Temple and Lehmann bounds for a hollow Gaussian well in the s wave

In the continuum in three dimensions, H = −∇² + V(r) (ħ = 1, mass ½), with V(r) = −6r²e^(−r²). Bound the lowest level E with ℓ = 0, using N-term polynomials in r times r e^(−0.7r) or in r² times r e^(−0.25r²) as reduced radial functions. Errors are relative to the binding energy.

Bounds are rounded outwards (lower ones down, upper ones up). Errors and the gap come from the printed numbers.

Temple's bound, E ≥ ⟨H⟩ − σ²/(ρ − ⟨H⟩) with σ² = ⟨H²⟩ − ⟨H⟩², follows from (H − E)(H − ρ) ≥ 0. It needs a ρ above ⟨H⟩ and no higher than the rest of this sector's spectrum. Bargmann's limit on the number of levels, ∫ r max(−V, 0) dr ≈ 3.000, doesn't exclude a second one, but a validated node count does, so ρ = 0. For reference, node counting gives −0.44177 < E < −0.44176. The tables give the N-term Ritz upper bound, that state's variance and Temple bound, and Lehmann's lower bound. Brackets give errors from the middle of the node count's interval.

For u = r e^(−0.7r), Hu/u = 1.4/r − 0.49 − 6r²e^(−r²). ⟨1/r⟩ = 0.7 and ⟨r²e^(−r²)⟩ ≈ 0.1373879, so ⟨H⟩ ≈ −0.334327. The square is 1.96/r² − 1.372/r + 0.2401 − 16.8r e^(−r²) + 5.88r²e^(−r²) + 36r⁴e^(−2r²), so ⟨H²⟩ ≈ 1.92080 − 0.96040 + 0.24010 − 2.20657 + 0.80784 + 1.35893 ≈ 1.1607 and σ² ≈ 1.0489. Temple subtracts 1.0489/0.33433 ≈ 3.137.
With u normalized and ru added, the matrices of 1, H and H² are S ≈ [[1, 2.14286], [2.14286, 6.12245]], H ≈ [[−0.334327, −0.649096], [−0.649096, −0.361451]] and G ≈ [[1.1607, −0.242474], [−0.242474, 2.35204]]. From the unrounded entries, Ritz's equation is λ² − 0.244011λ − 0.196315 ≈ 0. Lehmann's bound, the best Temple bound in the span, is the root below ρ of det(G − ρH − λ(H − ρS)), here λ² − 5.06075λ − 8.88977 ≈ 0.
N | Ritz | its σ² | its Temple bound | Lehmann
1 | −0.334 (24%) | 1.05 | −3.48 (688%) | −3.48 (688%)
2 | −0.337 (24%) | 1.32 | −4.26 (864%) | −1.381 (213%)
3 | −0.361 (18%) | 0.718 | −2.35 (432%) | −1.142 (159%)
4 | −0.399 (9.7%) | 0.258 | −1.046 (137%) | −0.866 (96%)
6 | −0.430 (2.7%) | 0.537 | −1.68 (280%) | −0.849 (92%)
8 | −0.431 (2.4%) | 0.536 | −1.68 (280%) | −0.641 (45%)
At N = 8 (0.9 s), the Ritz state's innermost 1% of probability carries 78% of σ², and its outermost 1% carries under 1%.

For u = r e^(−0.25r²), Hu/u = 1.5 − 0.25r² − 6r²e^(−r²). ⟨r²⟩ = 3 and ⟨r²e^(−r²)⟩ = √3/9 ≈ 0.1924501, so ⟨H⟩ ≈ −0.404701. The square is 2.25 − 0.75r² + 0.0625r⁴ − 18r²e^(−r²) + 3r⁴e^(−r²) + 36r⁴e^(−2r²), so ⟨H²⟩ ≈ 2.25000 − 2.25000 + 0.93750 − 3.46410 + 0.96225 + 1.93196 ≈ 0.36761 and σ² ≈ 0.20383. Temple subtracts 0.20383/0.40470 ≈ 0.5037.
Adding r²u gives S ≈ [[1, 3], [3, 15]], H ≈ [[−0.404701, −1.1745], [−1.1745, 3.7595]] and G ≈ [[0.367612, 1.3182], [1.3182, 17.3273]]. From the unrounded entries, Ritz's equation is λ² − 0.789333λ − 0.483487 ≈ 0. Lehmann's is λ² − 0.873474λ − 1.59676 ≈ 0.
N | Ritz | its σ² | its Temple bound | Lehmann
1 | −0.404 (8.5%) | 0.204 | −0.909 (106%) | −0.909 (106%)
2 | −0.404 (8.5%) | 0.2021 | −0.905 (105%) | −0.901 (104%)
3 | −0.425 (3.8%) | 0.1617 | −0.806 (82%) | −0.797 (80%)
4 | −0.431 (2.4%) | 0.1348 | −0.744 (68%) | −0.728 (65%)
6 | −0.4362 (1.3%) | 0.0865 | −0.635 (44%) | −0.614 (39%)
8 | −0.4395 (0.51%) | 0.0402 | −0.531 (20%) | −0.521 (18%)
At N = 8 (50 ms), the Ritz state's innermost 1% of probability carries 17% of σ², and its outermost 1% carries 5%.

With ρ = 0, the tables give at best −0.521 ≤ E ≤ −0.4395, a gap of 18%.